Closed-form bounds for a benzenoid C₃₄H₂₀ hydrocarbon of eight rings in the Hubbard model

The molecule is C₃₄H₂₀, with the SMILES c1ccc2cc3c(ccc4c3ccc3ccc5c(ccc6ccc7ccccc7c65)c34)cc2c1. Its 34 carbons, numbered in that order, have one π orbital each, and the 41 bonds are 1–2–…–30, 32–33–34, 1–34, 4–33, 6–11, 7–32, 10–31, 14–31, 17–30, 18–31, 21–30 and 24–29. The Hamiltonian is H = −t Σ hᵢⱼ + U Σ nᵢ↑nᵢ↓, where hᵢⱼ = Σσ (c†ᵢσ cⱼσ + h.c.) hops along a bond. Here t = 1 and U = 3, so energies are in units of t.

We bracket E₀, the lowest energy of this finite lattice model with 34 π electrons, from the bond graph and its spectrum. Working figures are rounded, while bounds come from interval arithmetic.

Bounds are rounded outwards (lower ones down, upper ones up), and working figures to the nearest. Gaps and percentages come from the printed bounds.

The graph is bipartite, with the 17 atoms 1, 3, 5, 7, 9, 11, 13, 15, 17, 19, 21, 23, 25, 27, 29, 31 and 33 on one sublattice and 17 on the other, so by Lieb's theorem the ground state has spin 0. Its adjacency matrix A has no zero eigenvalues, and the eigenvalues are ±x, where y = x² solves y¹⁷ − 41y¹⁶ + 758y¹⁵ − … − 2209 = 0. So x = 2.5884, 2.4576, 2.2804, 2.0408, 1.8504, 1.6158, 1.5354, 1.4501, 1.3565, 1.2796, 1.1377, 1.1060, 0.9503, 0.7837, 0.6280, 0.5709 and 0.4089. Dropping the repulsion gives E₀ ≥ −2Σx ≥ −48.082.

At half filling the repulsion equals 1.5Σ(nᵢ − 1)². Give each atom all of its repulsion and half of each hop. Its d neighbours act as one orbital with hopping √d/2, so that star's lowest energy is 0.75 − √(0.5625 + d). With 20 of degree 2 and 14 of degree 3, E₀ ≥ −20×0.8508 − 14×1.1375 = −32.9410.

Langer and Mattis's bound splits H − 25.5 by spin, into two copies of Tσ + 0.75Σsᵢ(nᵢσ − ½), where Tσ is one spin's hopping and sᵢ = 2nᵢ,−σ − 1 = ±1 is conserved. With s the diagonal matrix of those signs, each is at least −½tr√(A² + 0.5625 − 0.75(As + sA)). Changing sign on one sublattice reverses only the last term, so by concavity it can be dropped:
E₀ ≥ 25.5 − tr√(A² + 0.5625) ≈ 25.5 − 2(2.6949 + 2.5695 + 2.4006 + 2.1743 + 1.9966 + 1.7814 + 1.7088 + 1.6326 + 1.5500 + 1.4832 + 1.3627 + 1.3363 + 1.2106 + 1.0848 + 0.9782 + 0.9426 + 0.8542) = −30.0226, and the certified bound is E₀ ≥ −30.023.

Counting closed walks avoids the eigenvalues. From tr A² = 82, Jensen's inequality gives E₀ ≥ 25.5 − 34√(41/17 + 0.5625) ≥ −33.137. The graph has 41 bonds, 62 two-bond paths, 95 three-bond paths, 14 three-armed stars and eight 6-cycles, so tr A⁴ = 2×41 + 4×62 = 330 and tr A⁶ = 2×41 + 12×62 + 6×95 + 12×14 + 12×8 = 1660. The Gauss rule with these moments of y = x² has nodes at the roots of 1124y² − 7345y + 6805, 1.1176 and 5.4171, with weights 23.7660 and 10.2340. It can only overestimate √(y + 0.5625), whose fourth derivative is negative, so E₀ ≥ −30.331, which recovers 90% of the 3.114 that Jensen lost.

For upper bounds, let the two spins fill the negative levels of −A with opposite staggered potentials ±Δ. At Δ = 0.8, with ω = √(x² + Δ²), each eigenvalue ±x contributes −x²/ω to the hopping energy and Δ/ω to the total staggered moment.

x | eigenvalues | ω | x²/ω | Δ/ω
2.5884 | 2 | 2.7092 | 2.4730 | 0.2953
2.4576 | 2 | 2.5845 | 2.3369 | 0.3095
2.2804 | 2 | 2.4167 | 2.1518 | 0.3310
2.0408 | 2 | 2.1920 | 1.9000 | 0.3650
1.8504 | 2 | 2.0159 | 1.6985 | 0.3968
1.6158 | 2 | 1.8030 | 1.4480 | 0.4437
1.5354 | 2 | 1.7313 | 1.3617 | 0.4621
1.4501 | 2 | 1.6561 | 1.2697 | 0.4831
1.3565 | 2 | 1.5748 | 1.1685 | 0.5080
1.2796 | 2 | 1.5091 | 1.0850 | 0.5301
1.1377 | 2 | 1.3908 | 0.9307 | 0.5752
1.1060 | 2 | 1.3650 | 0.8961 | 0.5861
0.9503 | 2 | 1.2422 | 0.7270 | 0.6440
0.7837 | 2 | 1.1199 | 0.5484 | 0.7143
0.6280 | 2 | 1.0170 | 0.3878 | 0.7866
0.5709 | 2 | 0.9828 | 0.3316 | 0.8140
0.4089 | 2 | 0.8984 | 0.1861 | 0.8905

The hopping energy is −41.8016, and the moment per atom is m = 0.53737. Each atom's double occupancy is (1 − mᵢ²)/4, and uneven moments only lower the total, so this spin-density wave's repulsion is at most 25.5(1 − m²) ≈ 18.1365, and E₀ ≤ −23.665. A self-consistent unrestricted determinant reaches −23.729, with |n↑ − n↓| = 0.63 (32), 0.62 (5), 0.60 (8), 0.59 (3, 9, 12, 13, 15, 16, 19, 20, 22, 23, 25, 34), 0.58 (28), 0.57 (1, 2, 26, 27), 0.49 (30, 31), 0.48 (6, 11), 0.47 (10, 17, 18, 29) and 0.46 (4, 7, 14, 21, 24, 33) on the atoms in brackets.

The free determinant Φ can also be mixed with Σ(nᵢ↑ − ½)(nᵢ↓ − ½)Φ. Φ's bond orders pᵢⱼ = (sign A)ᵢⱼ run from 0.458 on 6–11 to 0.769 on 8–9. Before rounding, they have Σp⁴ = 5.7246 over all pairs and Σp³ = 8.8667 over bonds. By Wick's theorem the new state has norm² v = (34 + 2×5.7246)/16 = 2.8406, and lies (48.0810 + 2×8.8667)/(4v) = 5.7923 above Φ. This two-state mixture has about −22.5810 + 2.89615 − √(2.89615² + 9v), and gives E₀ ≤ −25.511.

A product of singlets puts the six-electron ground state on the hexagons {1, 2, 3, 4, 33, 34}, {10, 11, 12, 13, 14, 31}, {17, 18, 19, 20, 21, 30} and {24, 25, 26, 27, 28, 29} (at most −4.4333 each) and the two-electron one on 5–6, 7–32, 8–9, 15–16 and 22–23 (1.5 − √6.25 = −1.0000 each). The other 12 bonds average to zero, so E₀ ≤ −22.733.

With the two-state mixture, −30.023 ≤ E₀ ≤ −25.511, a gap of 18% of that state's binding energy from separate atoms. Redoing the closed-form constructions at other U, with Δ retuned (to 0, the free determinant, for U ≤ 2), gives:

U | E₀ ≥ | ≤ spin-density wave | ≤ two-state mixture | ≤ product of singlets | gap to the best of these
0.5 | −44.074 | −43.831 | −43.951 | −37.928 | 0.28%
1 | −40.532 | −39.581 | −40.035 | −34.212 | 1.2%
2 | −34.648 | −31.081 | −32.629 | −27.817 | 6.2%
4 | −26.332 | −18.773 | −18.522 | −18.816 | 40%
8 | −17.151 | −10.004 | 9.025 | −10.553 | 63%
16 | −9.690 | −5.092 | 63.694 | −5.472 | 77%